A massless particle in a power-law potential: local-energy bounds for a nonlocal operator

In the continuum in three dimensions (ħ = c = 1), H = |p| + V(r), where |p| = √(−∇²) and V = r^(5/3). Bound the lowest level E for ℓ = 0, ℓ = 1 and ℓ = 3. Gaps are relative to the kinetic energy.

Bounds are rounded outwards (lower ones down, upper ones up). Gaps come from the printed numbers.

Dividing out r^ℓ turns each sector into the radial problem in D = 3 + 2ℓ dimensions. The kernel of |p| is negative off the diagonal, so Barta's inequality survives: E ≥ inf L, with L = V + (|p|ψ)/ψ, for any positive ψ. Take ψ = z^h Q(z), with z = a²/(a² + r²), h = (D + 1)/2 and a polynomial Q. Since z^h is the Poisson kernel, |p| acts on it by a derivative in a, and further derivatives give |p|z^(h+j) = z^h Tⱼ(z)/a, with T₀ = 2hz − 1 and Tⱼ₊₁ = Tⱼ + [Tⱼ/2 − (1 − z)(hTⱼ + zTⱼ′)]/(h + j). For each number of terms, a is chosen anew and linear programs choose Q, which is rounded to integers, and interval arithmetic proves each infimum. The tables show L at a few radii, the Ritz upper bound from the same functions, and the gap between the two bounds.

For ℓ = 0, D = 3, and the recursion starts with T₀ = −1 + 4z, T₁ = −1/4 − 2z + 6z², T₂ = −1/8 − z/2 − 3z² + 8z³ and T₃ = −5/64 − z/4 − 3z²/4 − 4z³ + 10z⁴.
- a = 1.2 and Q = 1 give L = V + (−5 + 20z)/6 ≥ 2.13, tightest at r ≈ 0.98. This ψ has ⟨|p|⟩ = 5/4 and ⟨V⟩ ≈ 1.2363.
- a = 1.5 and Q = 1 + 3z give L = V + (−7 − 8z + 72z²)/(6Q) ≥ 2.18, tightest at r ≈ 0.97.
- a = 2 and Q = 2 − 17z + 50z² give L = V + (−4 + 17z − 252z² + 400z³)/(2Q) ≥ 2.299, tightest at r ≈ 0 and 1.1.
- a = 1.5 and Q = 48 − 654z + 3763z² − 5428z³ + 3342z⁴ − 757z⁵ give L ≥ 2.3192, tightest at r ≈ 0, 0.71 and 1.4.
- With four terms the search removed under 15% of the error, so no bound is listed.
terms | L(0.15) | L(0.5) | L(1) | L(2) | L(5) | lower | upper | gap | lower bound's time
1 | 2.49 | 2.32 | 2.13 | 3.22 | 13.97 | 2.13 | 2.487 | 25% | 6 ms
2 | 2.38 | 2.30 | 2.19 | 3.13 | 13.66 | 2.18 | 2.332 | 10% | 0.1 s
3 | 2.316 | 2.333 | 2.302 | 2.466 | 10.168 | 2.299 | 2.3234 | 1.7% | 0.2 s
6 | 2.3299 | 2.3235 | 2.3220 | 2.3409 | 10.754 | 2.3192 | 2.32290 | 0.26% | 0.3 s
With up to eight terms Ritz reaches 2.32285, which leaves a gap of 0.25% of the kinetic energy, itself about 1.45.

For ℓ = 1, D = 5, and the recursion starts with T₀ = −1 + 6z, T₁ = −1/6 − 2z + 8z², T₂ = −1/16 − 3z/8 − 3z² + 10z³ and T₃ = −1/32 − 3z/20 − 3z²/5 − 4z³ + 12z⁴.
- a = 1.5 and Q = 1 give L = V + (−2 + 12z)/3 ≥ 3.1, tightest at r ≈ 1.0. This ψ has ⟨|p|⟩ = 5/3 and ⟨V⟩ ≈ 1.8597.
- a = 1.2 and Q = 7 − 4z give L = V + (−95 + 750z − 480z²)/(18Q) ≥ 3.13, tightest at r ≈ 1.2.
- a = 2 and Q = 1 − 9z + 42z² give L = V + (−17 + 66z − 1584z² + 3360z³)/(16Q) ≥ 3.222, tightest at r ≈ 1.2.
- a = 2 and Q = 4 − 31z + 76z² − 26z³ give L = V + (−665 + 14736z − 110496z² + 207360z³ − 74880z⁴)/(480Q) ≥ 3.264, tightest at r ≈ 0 and 1.3.
- a = 2 and Q = 1 + 2588z − 20471z² + 61471z³ − 58892z⁴ + 19625z⁵ give L ≥ 3.2839, tightest at r ≈ 0 and 1.0.
terms | L(0.2) | L(0.6) | L(1.2) | L(2.5) | L(6) | lower | upper | gap | lower bound's time
1 | 3.33 | 3.21 | 3.13 | 5.00 | 19.38 | 3.1 | 3.527 | 21% | 9 ms
2 | 3.29 | 3.32 | 3.13 | 4.86 | 19.27 | 3.13 | 3.366 | 12% | 0.1 s
3 | 3.369 | 3.330 | 3.223 | 4.077 | 17.06 | 3.222 | 3.2885 | 3.2% | 0.2 s
4 | 3.290 | 3.311 | 3.267 | 3.359 | 19.69 | 3.264 | 3.2875 | 1.1% | 0.3 s
6 | 3.2995 | 3.2924 | 3.2843 | 3.3056 | 18.56 | 3.2839 | 3.28670 | 0.14% | 0.5 s
With up to eight terms Ritz reaches 3.28669, which leaves a gap of 0.14% of the kinetic energy, itself about 2.05.

For ℓ = 3, D = 9, and the recursion starts with T₀ = −1 + 10z, T₁ = −1/10 − 2z + 12z², T₂ = −1/40 − z/4 − 3z² + 14z³ and T₃ = −1/112 − z/14 − 3z²/7 − 4z³ + 16z⁴.
- a = 1.5 and Q = 1 give L = V + (−2 + 20z)/3 ≥ 4.63, tightest at r ≈ 1.5. This ψ has ⟨|p|⟩ = 3 and ⟨V⟩ ≈ 1.9059.
- a = 2 and Q = 1 + 3822z give L = V + (−958 − 19085z + 114660z²)/(5Q) ≥ 4.69, tightest at r ≈ 1.3.
- a = 2.5 and Q = 5 − 19z + 20z² give L = V + (−36 + 830z − 2880z² + 2800z³)/(25Q) ≥ 4.76, tightest at r = 0.
- a = 2.5 and Q = 8 − 27z − 3z² + 66z³ give L = V + (−814 + 18205z − 48060z² − 42840z³ + 147840z⁴)/(350Q) ≥ 4.824, tightest at r ≈ 1.5.
- a = 2 and Q = 382 − 3002z + 7817z² − 5702z³ − 123z⁴ + 1076z⁵ give L ≥ 4.8356, tightest at r ≈ 0.96, 1.6 and 2.5.
terms | L(0.3) | L(0.8) | L(1.5) | L(3) | L(8) | lower | upper | gap | lower bound's time
1 | 5.88 | 5.21 | 4.63 | 6.91 | 31.56 | 4.63 | 4.906 | 9.1% | 7 ms
2 | 4.95 | 4.80 | 4.73 | 6.92 | 30.51 | 4.69 | 4.854 | 5.4% | 0.1 s
3 | 4.802 | 4.830 | 4.795 | 7.161 | 32.20 | 4.76 | 4.8568 | 3.2% | 0.2 s
4 | 4.863 | 4.864 | 4.825 | 5.643 | 32.21 | 4.824 | 4.8387 | 0.49% | 0.2 s
6 | 4.9016 | 4.8382 | 4.8357 | 5.277 | 32.19 | 4.8356 | 4.83843 | 0.094% | 0.3 s
With up to eight terms Ritz reaches 4.83841, which leaves a gap of 0.093% of the kinetic energy, itself about 3.02.

The step from ℓ = 0 to ℓ = 1 is between 0.9610 and 0.9675.